Bounds on the magnetization of the ionic Hubbard model on a two-dimensional net with hexagons and four sites per cell at n = 1

Spin-½ electrons move on an infinite two-dimensional lattice with sites A, B, C and D in each cell. Each cell's bonds, with the far end's cell offset in brackets, are of five types:
  α: A–C, C–A(1,0)
  β: B–C
  γ: B–D
  δ: A–C(0,1)
  ζ: D–A(1,1)
Coordination numbers are 4 for A and C, and 2 for B and D.

  H = −Σ_bonds t T_ij + Σ_sites [(U/2) q_i² + ε q_i],

with T_ij = Σ_σ (c†_iσ c_jσ + h.c.) and q_i = n_i − 1. Here t = 1 and U = 12; ε = 1 on A and B; ε = −1 on C and D. There is n = 1 electron per site. Let m be twice the total Sᶻ per site, and e(m) the lowest energy per site at that m. How large can m be in a ground state, with and without a field term −b m?

Bounds are rounded outwards (lower ones down, upper ones up), and the lines' intercepts down. Percentages come from the printed numbers, and the percentage of saturation is rounded up.

Lower bounds come from Anderson's argument. In a symmetry-averaged state equivalent terms have equal means, so one cell of H − μ Σ q_i − 2bSᶻ has the same mean as any cluster operator h with the same total coefficient for each type of term. That mean is at least the lowest level of h over all particle numbers, or the sum of these if several clusters share h. The coefficients are optimized on the sites B00 C00 D00 A11 (I) and A00 A01 B01 C01 (II), and then on A00 A01 B01 C01 D01 A11 A12, there with T_ij and S_i·S_j allowed on further pairs (S_i the spin at i), in 2 s a point. Sites are named by position, so B10 is site B of cell (1,0). Upper bounds are from strips in matrix-product states of bond dimension up to 64. The gap between the two is given relative to the energy 0.273 that the lowest trial state gains over uncorrelated sites, filled at random so as to minimize just the on-site terms. These have energy 0.

At m = 1/4, with sites numbered from 1 as listed, the coefficients on four sites, at μ = −0.82 and b = 0.27, round to
  h on I = −0.46 T_12 − T_13 − T_34 + 0.4 q_4² + 5.52 q_1² − 0.01 q_2² + 6 q_3² + 0.37 q_4 + 1.42 q_1 − 0.01 q_2 − 0.18 q_3 − 0.3 Sᶻ_4 − 0.49 Sᶻ_1 − 0.1 Sᶻ_2 − 0.54 Sᶻ_3.
  h on II = −2 T_24 − 0.54 T_34 − T_14 + 0.11 q_1² + 5.49 q_2² + 0.48 q_3² + 6.01 q_4² + 0.15 q_1 + 1.3 q_2 + 0.4 q_3 − 0.17 q_4 + 0.01 Sᶻ_1 − 0.25 Sᶻ_2 − 0.05 Sᶻ_3 − 0.44 Sᶻ_4.
With 0, 1, 2, … electrons the lowest levels are about 10.31, 3.33, −0.70, −1.002, −1.000, −0.995, 0.01, 5.67, 13.51 on I; 10.41, 2.67, −1.48, −1.603, −1.600, −1.27, −0.36, 5.17, 13.77 on II. The proved minima give e ≥ [−1.0023 − 1.6032 + 0.27]/4 ≥ −0.584. A separate certificate, not shown, has less rounded coefficients, and its own minima over all particle numbers give −0.582.

At m = 3/4, the coefficients on four sites, at μ = −1.22 and b = 1.08, round to
  h on I = −0.32 T_12 − T_13 − T_34 + 0.08 q_4² + 3.61 q_1² − 0.01 q_2² + 6 q_3² + 0.01 q_4 + 0.67 q_1 + 0.22 q_3 − 0.35 Sᶻ_4 − 1.12 Sᶻ_1 − 0.07 Sᶻ_2 − 2.16 Sᶻ_3.
  h on II = −2 T_24 − 0.68 T_34 − T_14 + 0.7 q_1² + 5.22 q_2² + 2.39 q_3² + 6.01 q_4² + 0.8 q_1 + 1.41 q_2 + 1.55 q_3 + 0.22 q_4 − 0.56 Sᶻ_1 − 1.25 Sᶻ_2 − 1.04 Sᶻ_3 − 2.09 Sᶻ_4.
The levels are about 8.78, 1.51, −1.76, −1.857, −1.850, −1.848, −1.73, 2.80, 10.58 on I; 10.34, 2.22, −1.20, −2.469, −2.471, −0.90, 3.34, 8.92, 18.30 on II. The proved minima give e ≥ [−1.8574 − 2.4710 + 1.08 × 3]/4 ≥ −0.273. A separate certificate with less rounded coefficients gives −0.270.

The table's other lower bounds, including all those on 7 sites, come from separate certificates that are not shown. Unless stated otherwise, what follows uses the better lower bound in each row. Full polarization is m = 1. Each certificate holds at every m, as a line of slope b below e(m).
m | lower bound, 4 sites | lower bound, 7 sites | upper bound | gap | the better bound's line
0 | −0.604 | −0.453 | −0.273 | 66% | −0.453
1/4 | −0.582 | −0.439 | −0.246 | 71% | −0.491 + 0.206m
1/2 | −0.472 | −0.357 | −0.199 | 58% | −0.571 + 0.428m
3/4 | −0.270 | −0.218 | −0.121 | 36% | −0.798 + 0.773m
The fully polarized state is a single product state, with e(1) = 0 exactly.

Without a field, no line may lie above a trial energy at the ground state's m. Here the state with m = 0 reaches −0.273, so m ≤ (−0.273 + 0.798)/0.773 ≤ 0.68. That is 68% of saturation at most. By convexity and spin reversal e(0) is the minimum, so full polarization costs at least 0.000 + 0.273 = 0.273 and at most 0.000 + 0.453 = 0.453 per site. To beat the state with m = 3/4, saturation needs b ≥ (0.000 + 0.121)/0.25 ≥ 0.484.

In a field, m minimizes e − bm. A line a + sm and a trial value Φ of e − bm then require a + (s − b)m ≤ Φ.
  At b = 0.2 the state with m = 1/2 reaches −0.299, so m ≤ (−0.299 + 0.798)/(0.773 − 0.2) ≤ 0.88.
  At b = 0.3 the state with m = 1/2 reaches −0.349, so m ≤ (−0.349 + 0.798)/(0.773 − 0.3) ≤ 0.95.
  At b = 0.5 the state with m = 1 reaches −0.500, so m ≥ (−0.500 + 0.453)/(0 − 0.5) ≥ 0.09.
  At b = 0.6 the state with m = 1 reaches −0.600, so m ≥ (−0.600 + 0.491)/(0.206 − 0.6) ≥ 0.27.

Convexity also brackets the field that holds a given m between chords (lower limits under 0.01 are left out):
  m = 1/4: b ≤ (0.000 + 0.439)/0.75 ≤ 0.59
  m = 1/2: b ≤ (0.000 + 0.357)/0.5 ≤ 0.72
  m = 3/4: b ≥ (−0.218 + 0.273)/0.75 ≥ 0.07 and b ≤ (0.000 + 0.218)/0.25 ≤ 0.88